From density inequalities to an energy bound: Sm²⁷⁺

Sm²⁷⁺ (bromine-like samarium) has 35 electrons and a fixed nucleus, with H = Σᵢ(−½∇ᵢ² − 62/rᵢ) + W (continuum, nonrelativistic, atomic units), where W sums 1/rᵢⱼ over 595 pairs. A state with density ρ has kinetic energy T ≥ K∫ρ^(5/3) with K = 2.235 (Lieb–Thirring, with Frank, Hundertmark, Jex and Nam's constant), and ⟨W⟩ ≥ D(ρ) − C∫ρ^(4/3) with C = 1.68 (Lieb–Oxford), where D is the Hartree energy. Use them to bound Sm²⁷⁺'s lowest energy E.

Bounds are rounded outwards (lower ones down, upper ones up). Gaps and percentages come from the printed numbers.

The Hartree–Fock determinant [Ar] 3d¹⁰ 4s² 4p⁵ ²P° gives E ≤ −9683. It has T = 9683 against K∫ρ^(5/3) = 7146, and a repulsion 192 below its Hartree energy against the allowance C∫ρ^(4/3) = 414 (ρ spherically averaged). So Lieb–Thirring gives away 2537, or 26% of T, and Lieb–Oxford 222.

Without W, Lieb–Thirring gives E ≥ −1.471 × 62² × 35^(1/3) ≥ −18497, where the exact shells give −62²(2/2 + 8/8 + 18/18 + 7/32) ≥ −12373. To keep W, use D(ρ) ≥ ∫Vρ − D(σ), which drops D(ρ − σ) ≥ 0. Here σ is a sum of Gaussians of charges q and radii a, with the potential V = Σq erf(r/a)/r. Then E ≥ 35μ − D(σ) + ∫min[Kρ^(5/3) − Cρ^(4/3) − (62/r − V + μ)ρ], minimized over ρ at each point. With (q, a) = (0.47, 0.0053), (2.8, 0.025), (10.2, 0.079), (21.6, 0.22) and μ = −51, E ≥ −15170. That is still 2797 below the bare shells.

Instead, apply Lieb–Thirring only to a share ε of T, just to tame the concave term, and keep the rest exact. As f(ρ) = εKρ^(5/3) − Cρ^(4/3) ≥ −C²ρ/(4εK), that costs about εT + 35C²/(4εK) = 9683ε + 11.0/ε, which suggests ε ≈ 0.034. The full bound is best at ε = 0.033, which leaves 35 electrons in h = −0.4835∇² − 62/r + V − C²/(0.132K), a shift of about 9.57. Then (q, a) = (1.3, 0.014), (5.8, 0.058), (17.7, 0.18), (10.2, 0.43) gives D(σ) ≤ 2595.02 (the unrounded sum of self-energies near 48.2, 231, 694, 96.5 and cross terms near 143, 144, 34.8, 613, 154, 437) and, per electron, the lower bounds 1s² −1693.81, 2s² −300.12, 2p⁶ −286.41, 3s² −96.06, 3p⁶ −90.21, 3d¹⁰ −79.53, 4s² −47.69, 4p⁵ −45.34, so E ≥ −7557.08 − 2595.02 ≥ −10153.

A better line under f is a tangent to its convex envelope g, taken at the local value of σ: f(ρ) ≥ g(σ) + g′(σ)(ρ − σ). For ε = 0.045, g = f above ρ = (C/(2εK))³ = 583, where the determinant has about 9.1 electrons. Now h = −0.4775∇² − 62/r + V + g′(σ), with (q, a) = (0.18, 0.0074), (1.2, 0.017), (5.8, 0.06), (17.8, 0.18), (10, 0.43). The tables give its terms at a few radii (adding V's parts as rounded), and then its filled levels beside the unscreened ones.

r | σ | V | g′(σ)
0.01 | 49100 | 17 + 71 + 108 + 111 + 26 = 333 | 143
0.02 | 15900 | 9 + 54 + 105 + 111 + 26 = 305 | 49.7
0.05 | 2950 | 4 + 24 + 88 + 109 + 26 = 251 | 2.35
0.1 | 724 | 2 + 12 + 57 + 101 + 26 = 198 | −6.60
0.2 | 178 | 0.9 + 6.0 + 29.0 + 78.7 + 24.5 = 139.1 | −7.02
0.5 | 6.09 | 0.4 + 2.4 + 11.6 + 35.6 + 18.0 = 68.0 | −7.02
1 | 0.101 | 0.2 + 1.2 + 5.8 + 17.8 + 10.0 = 35.0 | −7.02

subshell | electrons | −62²/(1.91n²) | determinant's orbital energy | level ≥
1s | 2 | −2013 | −1669 | −1644.73
2s | 2 | −503 | −296 | −295.03
2p | 6 | −503 | −282 | −283.30
3s | 2 | −224 | −90.9 | −93.47
3p | 6 | −224 | −84.9 | −88.10
3d | 10 | −224 | −73.9 | −78.06
4s | 2 | −126 | −39.8 | −45.33
4p | 5 | −126 | −37.2 | −43.11

With D(σ) ≤ 2597.94 (the unrounded sum of self-energies near 1.75, 33.8, 224, 702, 92.8 and cross terms near 13.1, 19.5, 20.1, 4.72, 126, 133, 31.5, 614, 151, 431) and ∫[σg′(σ) − g(σ)] ≤ 101.70, E ≥ −7381.67 − 2597.94 − 101.70 ≥ −10082. Other shares, with σ refitted, give:

ε | constant shift: E ≥ | tangent: E ≥ | gain
0.01 | −10695 | −10694 | 1
0.02 | −10240 | −10227 | 13
0.09 | −10555 | −10160 | 395
0.2 | −11922 | −10467 | 1455

Evaluating each step in the determinant splits the gap (uncertified):

step | constant, ε = 0.033 | tangent, ε = 0.045
Lieb–Oxford | 222.0 | 222.0
Lieb–Thirring on εT | 83.7 | 114.2
replacing f by a line | 156.3 | 56.5
D(ρ − σ) | 0.6 | 0.4
the rest (orbital relaxation, mesh and rounding) | 7.4 | 5.9

The pointwise, constant and tangent bounds miss the determinant by 57%, 4.9% and 4.1% of its energy. In the last, Lieb–Oxford causes 56% of the gap. The bound −10082 closes 85% of the bare shells' gap. Onsager's smearing, which needs no share of T, gives the best bound, E ≥ −9863. The pointwise, constant and tangent bounds took 0.3, 0.7 and 4 seconds, but the constant one started from the σ of Onsager's bound, which took 3.